He⁺ in a spherical cavity with a screening cloud and a Robin wall: local-energy bounds

In atomic units, H = −½∇² − 2/r + 6 − 8r² acts in the 3D continuum region r < 0.5, with ∂ψ/∂r = −ψ at r = 0.5. The terms after the first two are the potential of a uniform cloud of charge −2 that fills the ball. Bound E, the lowest level with ℓ = 0, from both sides. Levels are counted within that sector.

Bounds are rounded outwards (lower ones down, upper ones up). Gaps come from the printed numbers.

Put r = ½x and write the radial function as f(x). On 0 < x < 1,
  Hf = [−2x f″ − 4f′ − (4 − 6x + 2x³)f]/x.
The boundary condition is f′(1) = −½f(1). If f > 0 inside, E lies between the extremes of the local energy e = Hf/f (Barta). For e to stay finite, f needs f′(0) = −f(0) (the cusp).

For f = a₀ + a₁x + a₂x² that means a₀ + a₁ = 0 and a₀ + 3a₁ + 5a₂ = 0, so f = 5 − 5x + 2x². Then e = (26 − 38x + 2x² + 10x³ − 4x⁴)/(5 − 5x + 2x²), which is least at x = 1 and greatest at x = 0, so −2 ≤ E ≤ 5.2.

Degree 3 allows:
  f = 4 − 4x + 3x² − x³,
  f′ = −4 + 6x − 3x²,
  f″ = 6 − 6x,
  x·Hf = 4x − 12x² + 14x³ + 2x⁴ − 6x⁵ + 2x⁶,
  e = (4 − 12x + 14x² + 2x³ − 6x⁴ + 2x⁵)/(4 − 4x + 3x² − x³).
Expand both polynomials in x^j(1 − x)^(5 − j):
j | numerator | denominator | ratio
0 | 4 | 4 | 1.00
1 | 8 | 16 | 0.50
2 | 6 | 27 | 0.22
3 | 12 | 24 | 0.50
4 | 12 | 11 | 1.09
5 | 4 | 2 | 2.00
The denominators are positive, so f has no other zero and e is a weighted mean of the ratios. Rows 2 and 5 prove 0.22 ≤ E ≤ 2.00.

Degree 5 does better:
  f = 286 − 286x + 213x² − 95x³ + 24x⁴ − 4x⁵,
  f′ = −286 + 426x − 285x² + 96x³ − 20x⁴,
  f″ = 426 − 570x + 288x² − 80x³,
  x·Hf = 304x − 288x² + 126x³ + 146x⁴ − 266x⁵ + 166x⁶ − 48x⁷ + 8x⁸,
  e = (304 − 288x + 126x² + 146x³ − 266x⁴ + 166x⁵ − 48x⁶ + 8x⁷)/(286 − 286x + 213x² − 95x³ + 24x⁴ − 4x⁵).
Expand both polynomials in x^j(1 − x)^(7 − j):
j | numerator | denominator | ratio
0 | 304 | 286 | 1.0629
1 | 1840 | 1716 | 1.0723
2 | 4782 | 4503 | 1.0620
3 | 7096 | 6690 | 1.0607
4 | 6458 | 6064 | 1.0650
5 | 3568 | 3344 | 1.0670
6 | 1100 | 1035 | 1.0628
7 | 148 | 138 | 1.0725
Rows 3 and 7, rounded outwards, prove 1.0606 ≤ E ≤ 1.0725.

The next level in the sector is Δ ≈ 35.0 higher. Polynomials fitted to flatten e about a numerical solution's energy, checked exactly, give:
degree | lower | upper | gap/Δ | seconds
4 | 1.023 | 1.105 | 0.0023 | 0.008
6 | 1.0654 | 1.0670 | 4.6e-5 | 0.01
8 | 1.066187 | 1.066203 | 4.6e-7 | 0.02

At E ≈ 1.0662 the eigenfunction's series begins 1 − x + 0.744x² − 0.330x³ + 0.0748x⁴ + 0.00124x⁵, and f/286 begins 1 − x + 0.745x² − 0.332x³ + 0.0839x⁴ − 0.0140x⁵. The printed f of degree 5 has ⟨r⟩ ≈ 0.3478, against 0.3478 for the eigenfunction (both uncertified). Its bounds are 3.4e-4 Δ apart, while its mean energy is only 2.1e-9 Δ above E (from unrounded values).

The sector's lowest level of H + gr² is concave in g, with slope ⟨r²⟩. Local-energy bounds put it above 1.19875 at g = 1, above 0.93338 at g = −1 and below 1.06620 at g = 0. The two chords give 0.13255 ≤ ⟨r²⟩ ≤ 0.13282.